Quantum Max Cut on a square prism with all its sides capped

On 12 qubits, hᵢⱼ = (1 − SWAPᵢⱼ)/2 projects on a singlet. Bound the top eigenvalue λ of Σ hᵢⱼ over the 28 edges 1–2, 1–4, 1–5, 1–9, 1–12, 2–3, 2–6, 2–9, 2–10, 3–4, 3–7, 3–10, 3–11, 4–8, 4–11, 4–12, 5–6, 5–8, 5–9, 5–12, 6–7, 6–9, 6–10, 7–8, 7–10, 7–11, 8–11, 8–12.

Bounds are rounded outwards (lower ones down, upper ones up). Percentages come from the printed bounds, and the share of λ that the matching achieves is rounded down.

Any state's score bounds λ from below. A maximum cut, {1,3,6,8…12} | {2,4,5,7}, misses 1–9, 1–12, 3–10, 3–11, 6–9, 6–10, 8–11, 8–12, and scores 20/2 as a product state. Singlets on the matching 1–12, 2–10, 3–11, 4–8, 5–9, 6–7 leave 1/4 on the other edges, and score 6 + 22/4 = 11.5.

From above, a star of d edges has Σh ≤ (d+1)/2, so the positive parts of 2⟨h⟩ − 1 form a fractional matching. Its dual, yᵢ + yⱼ ≥ 1 with y = 1/2 on every vertex, gives λ ≤ (28 + 6)/2 = 17.

Squares of Hermitian operators are nonnegative, and expand by h² = h and {hᵢⱼ, hᵢₖ} = (hᵢⱼ + hᵢₖ − hⱼₖ)/2. Images are under the 16 symmetries generated by (2 4)(6 8)(9 12)(10 11), (1 2)(3 4)(5 6)(7 8)(10 12) and (1 5)(2 6)(3 7)(4 8).
  (10 − 3(h₁,₂ + h₁,₄) − 5h₁,₅ − 4(h₁,₉ + h₁,₁₂))² = 100 − 27(h₁,₂ + h₁,₄) − 40h₁,₅ − 34(h₁,₉ + h₁,₁₂) − 4.5h₂,₄ − 7.5(h₂,₅ + h₄,₅) − 6(h₂,₉ + h₂,₁₂ + h₄,₉ + h₄,₁₂) − 10(h₅,₉ + h₅,₁₂) − 8h₉,₁₂, weight 3, 8 images
  (3 − 2(h₁,₂ + h₁,₉ + h₂,₉))² = 9 − 6(h₁,₂ + h₁,₉ + h₂,₉), weight 17, 8 images
  (3 − 2(h₁,₅ + h₁,₉ + h₅,₉))² = 9 − 6(h₁,₅ + h₁,₉ + h₅,₉), weight 2, 8 images
The weighted sum is ≥ 0, with constant 8×3×100 + 8×17×9 + 8×2×9 = 3768. Dropping non-edges, each coefficient of −h should reach 264:
  8 edges like 1–2: 2×3×27 + 17×6 = 264
  1–5, 2–6, 3–7, 4–8: 2×3×40 + 2×2×6 = 264
  16 edges like 1–9: 3×34 + 3×6 + 3×10 + 17×6 + 2×6 = 264
So λ ≤ 3768/264 < 14.2728.

Diagonalization certifies 13.0560 ≤ λ ≤ 13.0561. Measured from the lower end, the stars are 30% off and these squares 9.3%. At level k of a hierarchy, a semidefinite program finds the best sum of squares of degree-k polynomials in Paulis or swaps:
  Pauli level 1 (9 moments): λ ≤ 18.0001, 38% off
  swap level 1 (131 moments, 0.1 s): λ ≤ 13.5009, 3.4% off
  Pauli level 2 (131 moments, 0.2 s): λ ≤ 13.2825, 1.7% off

Uncertified ⟨h⟩ at swap level 1 (in brackets, the top eigenstate), for one edge of each symmetry class: 0.50 (0.44) on 1–2, 0.45 (0.48) on 1–5, 0.48 (0.47) on 1–9. The relaxation puts 17.535 on the 55 pairs within {1…11}, where a total spin ≥ 1/2 allows (11 − 1)(11 + 3)/8 = 17.5. That constraint with its symmetry images gives 13.4924, closing 2% of the gap.

Total spin 6 scores 0. For each lower total spin S, the top eigenvalue, and its bound from swap level 1 with ⟨hS²⟩ = S(S+1)⟨h⟩ imposed:
  S = 5, irrep [11,1], dimension 12 − 1 = 11: 4; bound 4.029
  S = 4, irrep [10,2], dimension 66 − 12 = 54: 7.418; bound 7.595
  S = 3, irrep [9,3], dimension 220 − 66 = 154: 10.069; bound 10.269
  S = 2, irrep [8,4], dimension 495 − 220 = 275: 12.013; bound 12.160
  S = 1, irrep [7,5], dimension 792 − 495 = 297: 12.750; bound 13.232
  S = 0, irrep [6,6], dimension 924 − 792 = 132: 13.056; bound 13.472
Only S = 0 and 1 have bounds reaching λ.

By the printed squares alone, the matching achieves 11.5/14.2728 ≥ 80.5% of λ.